Ground-state energy in 10 dimensions of matter with the Riesz repulsion 1/r²⁰

Identical classical particles lie in 10 dimensions at mean density 1, with the pair energy v(r) = 1/r²⁰. Bound e₀, the infimum of the energy per particle e over all periodic configurations, with any cell and any number of particles in it.

Bounds are rounded outwards (lower ones down, upper ones up). Gaps come from the printed bounds, and shares of the slack are rounded so that they add up.

The potential is a mixture of Gaussians, v = ∫ exp(−τr²) dμ with dμ = τ⁹ dτ/Γ(10). Each is positive and has a positive transform, so it contributes at least the larger of 0 and [(π/τ)⁵ − 1]/2. So split v at τ = π into the narrow part s = Γ(10, πr²)/(Γ(10) r²⁰) and the wide part w, with ŵ(k) = ∫₀^π (π/τ)⁵ exp(−π²k²/τ) dμ. Poisson summation gives
e = b + ½ Σ n s(r) + ½ Σ m ŵ(k),
where n is the mean number of partners at distance r, m ≥ 0 is the Bragg intensity at |k| > 0 (1 for each reciprocal vector of a lattice), and transforms use exp(−2πik·x). Both sums are nonnegative, as in Onsager's argument, so e₀ ≥ b = [ŵ(0) − w(0)]/2 ≈ (0.05161 − 0.02581)/2, which rounds down to 0.01290.

Crystals, with both sums taken over all shells and their tails bounded:
crystal | first two r (n) | ½ Σ n s | first two k (m) | ½ Σ m ŵ | e, at most
D₁₀⁺ | 1.414 (180), 1.581 (512) | 0.0988 | 1.414 (180), 1.581 (512) | 0.0057 | 0.1174
D₁₀ | 1.32 (180), 1.866 (3380) | 0.3355 | 1.072 (20), 1.516 (180) | 0.0103 | 0.3587
A₁₀ | 1.254 (110), 1.774 (1980) | 0.5782 | 1.075 (22), 1.442 (110) | 0.0113 | 0.6024
D₁₀* | 1.072 (20), 1.516 (180) | 2.51615 | 1.32 (180), 1.866 (3380) | 0.00938 | 2.5385
A₁₀* | 1.075 (22), 1.442 (110) | 2.6239 | 1.254 (110), 1.774 (1980) | 0.0106 | 2.6474
ℤ¹⁰ | 1 (20), 1.414 (180) | 10.0679 | 1 (20), 1.414 (180) | 0.0175 | 10.0984

The sums can't both be small. For any radial Schwartz function g, Σ n g(r) − Σ m ĝ(k) = ĝ(0) − g(0), so g ≤ s and ĝ ≥ −ŵ give Cohn and Kumar's bound e₀ ≥ b + [ĝ(0) − g(0)]/2. One shell, the same in r and k, satisfies this identity for every cubic in x = πr² times e⁻ˣ if 2x² − 21x + 42 = 0 and n = m = eˣ/((2/5)x − 1). The larger root is x = 7.812, so r = 1.5769 and n = 1162. A cubic can thus gain at most (1162/2)(8.186×10⁻⁵ + 7.793×10⁻⁶), which rounds up to 0.0521. With x = πr² and y = πk², the transform takes x, x², x³ times e⁻ˣ to 5 − y, 30 − 12y + y², 210 − 126y + 21y² − y³ times e⁻ʸ. So
g = (0.0993 + 0.0129x + 0.0116x² − 0.00149x³) e⁻ˣ has
ĝ = (0.1989 + 0.03564y − 0.01969y² + 0.00149y³) e⁻ʸ.
Interval arithmetic proves both inequalities for this pair, which gains 0.0498: e₀ ≥ 0.062.

Optimized polynomials, verified in the same way. Gaps are relative to the upper bound. The shells (uncertified) are the first with a weight over 0.001 in the relaxed optimum, the cheapest n, m ≥ 0 that obey Poisson's formula to that degree. No configuration need have them.
degree | r (n) | k (m) | lower bound | gap | seconds
3 | 1.577 (1162) | 1.577 (1162) | 0.0650 | 45% | 0.06
7 | 1.521 (723), 2.152 (1.64×10⁴) | 1.521 (723), 2.153 (1.64×10⁴) | 0.0842 | 28% | 0.08
11 | 1.509 (649), 2.086 (1.03×10⁴) | 1.509 (649), 2.086 (1.03×10⁴) | 0.0891 | 24% | 0.09
19 | 1.505 (626), 2.062 (8639) | 1.505 (626), 2.062 (8640) | 0.0907 | 23% | 0.1
31 | 1.505 (624), 2.06 (8463) | 1.504 (624), 2.06 (8463) | 0.0908 | 23% | 0.3
So 0.0908 ≤ e₀ ≤ 0.1174.

On the D₁₀⁺ crystal, the slack n (s − g)/2 or m (ŵ + ĝ)/2 of the last g is shared as 54.2% at r = 1.414, 16.9% at r = 1.581, 1.7% at r = 2, 15.4% at k = 1.414, 7.7% at k = 1.581, 1.4% at k = 2 and 2.7% farther out.

With the g of degree 31, Σ n (s − g) is at most twice the gap of 0.0266 in any configuration at least as good as the best crystal here. For r ≤ 1.2, s − g ≥ 0.02, so a particle averages at most 2.7 partners there, where an ideal gas has 16.